Ground-state bootstrap of a ring of quartic oscillators

On the whole of ℝ⁴, with ħ = 1, H = ½(p_x² + p_y² + p_z² + p_w²) + V and
  V = (x² + y² + z² + w²) + (x⁴ + y⁴ + z⁴ + w⁴) + [(x² − w²)² + (x² − y²)² + (y² − z²)² + (z² − w²)²].
Bound the ground energy E₀ on both sides.

Bounds, including derived ones, are rounded outwards (lower ones down, upper ones up). Widths and growth factors come from the printed numbers, and keep two significant digits.

Expanded, V = 3x⁴ − 2x²y² − 2x²w² + 3y⁴ − 2y²z² + 3z⁴ − 2z²w² + 3w⁴ + x² + y² + z² + w². The ground state is invariant under w → −w, z → −z, y → −y, x → −x, (y, w) → (w, y), (x, z) → (z, x) and (x, y, z, w) → (y, x, w, z). The partial derivatives of V are
  V_x = 12x³ − 4xy² − 4xw² + 2x
  V_y = −4x²y + 12y³ − 4yz² + 2y
  V_z = −4y²z + 12z³ − 4zw² + 2z
  V_w = −4x²w − 4z²w + 12w³ + 2w
Stationarity, ⟨[H, O]⟩ = 0, gives
  O = xp_x: ⟨p_x²⟩ = 12⟨x⁴⟩ − 4⟨x²y²⟩ − 4⟨x²w²⟩ + 2⟨x²⟩
So E₀ = ⟨ε⟩, with ε = 9x⁴ − 6x²y² − 6x²w² + 9y⁴ − 6y²z² + 9z⁴ − 6z²w² + 9w⁴ + 2x² + 2y² + 2z² + 2w².

Every state has ⟨O†O⟩ ≥ 0, and the ground state also has ⟨O†[H, O]⟩ ≥ 0, as O cannot lower its energy. For O = ∂_x + W, with a polynomial W, these are ⟨P⟩ ≥ 0 and ⟨N⟩ ≥ 0, where
  P = xV_x + W² − W_x, N = ½V_xx − 2WV_x + 0.5|∇W|², and likewise in the other variables.

From below:
  O = ∂_x + 1.8x: P₁ = 12x⁴ − 4x²y² − 4x²w² + 5.24x² − 1.8
  O = ∂_y + 1.8y: P₂ = −4x²y² + 12y⁴ − 4y²z² + 5.24y² − 1.8
  O = ∂_z + 1.8z: P₃ = −4y²z² + 12z⁴ − 4z²w² + 5.24z² − 1.8
  O = ∂_w + 1.8w: P₄ = −4x²w² − 4z²w² + 12w⁴ + 5.24w² − 1.8
  ε − 0.5P₁ − 0.5P₂ − 0.5P₃ − 0.5P₄ = 3x⁴ − 2x²y² − 2x²w² + 3y⁴ − 2y²z² + 3z⁴ − 2z²w² + 3w⁴ − 0.62x² − 0.62y² − 0.62z² − 0.62w² + 3.6
This equals 3.18 + vᵀGv, where the positive pivots of G's Gaussian elimination show that it is a sum of squares:
  v = (w², z², y², x², 1), G = [3, −1, 0, −1, −0.31; −1, 3, −1, 0, −0.31; 0, −1, 3, −1, −0.31; −1, 0, −1, 3, −0.31; −0.31, −0.31, −0.31, −0.31, 0.42], pivots ≈ 3.0, 2.7, 2.6, 2.1, 0.036
Hence E₀ ≥ 3.18.

From above:
  O = ∂_x + 4x: N₅ = −96x⁴ + 32x²y² + 32x²w² + 2x² − 2y² − 2w² + 9
  O = ∂_y + 4y: N₆ = 32x²y² − 96y⁴ + 32y²z² − 2x² + 2y² − 2z² + 9
  O = ∂_z + 4z: N₇ = 32y²z² − 96z⁴ + 32z²w² − 2y² + 2z² − 2w² + 9
  O = ∂_w + 4w: N₈ = 32x²w² + 32z²w² − 96w⁴ − 2x² − 2z² + 2w² + 9
  −ε − 0.15N₅ − 0.15N₆ − 0.15N₇ − 0.15N₈ = 5.4x⁴ − 3.6x²y² − 3.6x²w² + 5.4y⁴ − 3.6y²z² + 5.4z⁴ − 3.6z²w² + 5.4w⁴ − 1.7x² − 1.7y² − 1.7z² − 1.7w² − 5.4
This equals −7.1 + vᵀGv:
  v = (w², z², y², x², 1), G = [5.4, −1.8, 0, −1.8, −0.85; −1.8, 5.4, −1.8, 0, −0.85; 0, −1.8, 5.4, −1.8, −0.85; −1.8, 0, −1.8, 5.4, −0.85; −0.85, −0.85, −0.85, −0.85, 1.7], pivots ≈ 5.4, 4.8, 4.7, 3.9, 0.094
Hence E₀ ≤ 7.1.

Give weight 1 to x, y, z and w and weight 2 to each momentum. Both conditions, for all O up to a total weight, and stationarity, for products of two such O, form a semidefinite program in the moments. Its least and greatest ⟨H⟩ bound E₀, and its duals are checked exactly. The width between the bounds is relative to the zero-point energy, E₀ − min V ≈ 4.32.

constraints | free moments | lower | upper | width | seconds
⟨V⟩ with position moments only | 4 | 0 | none | — | 0.04
weight 2, without ⟨O†[H, O]⟩ ≥ 0 | 4 | 3.21 | none | — | 0.1
weight 2 (19 operators) | 4 | 3.21 | 7.01 | 0.88 | 0.1
weight 3 (55 operators) | 10 | 4.313 | 4.46 | 0.034 | 0.4
weight 4 (140 operators) | 22 | 4.32484 | 4.3275 | 6.2×10⁻⁴ | 1
weight 5 (316 operators) | 43 | 4.3249887 | 4.3250008 | 2.8×10⁻⁶ | 3
weight 6 (660 operators) | 80 | 4.32499155 | 4.32499163 | 1.9×10⁻⁸ | 13

Trial states give E₀ ≤ 4.3310 (Hartree product) and E₀ ≤ 4.3249931 (15 oscillator states a variable). The bootstrap's upper bound passes the first at weight 4.

With constraints left out at weight 4, each bound's distance from the opposite end of the best interval, [4.32499155, 4.32499163], grows by the factor in brackets:

restriction | lower | upper
momenta appear in no product | 4.298 (×180) | 7.01 (×1100)
no product of two momenta | 4.32429 (×4.6) | 4.3282 (×1.3)
no O above weight 2 mixes three variables | 4.32484 (×1.0) | 4.3277 (×1.1)
⟨O†O⟩ only without momenta | 3.40 (×6100) | 4.65 (×130)
⟨O†[H, O]⟩ ≥ 0 only to weight 3, stationarity kept | 4.313 (×79) | 4.46 (×54)

The same constraints bound other means. The further columns are uncertified.

mean of | certified at weight 4 | a loose optimum at weight 2, without ⟨O†[H, O]⟩ ≥ 0 | Hartree product state
x² | [0.19446, 0.19509] | 0.2826 | 0.19
x²y² | [0.03932, 0.03967] | 0.080 | 0.038
y²w² | [0.03788, 0.03832] | 0.080 | 0.038
x⁴ | [0.10313, 0.10329] | 0.07986 | 0.10
p_x² | [1.3115, 1.3128] | 0.88 | 1.31

The loose optimum has ⟨x⁴⟩/⟨x²⟩² = 1.00, as if |x| took a single value, while the true ratio is in [2.709, 2.732]. The covariance of x² and y² is in [0.00125, 0.00186], so they are correlated. The harmonic approximation min V + ½Σω, with min V ≈ 0 and ω ≈ 1.41, 1.41, 1.41, 1.41, gives 2.82, which is provably too low.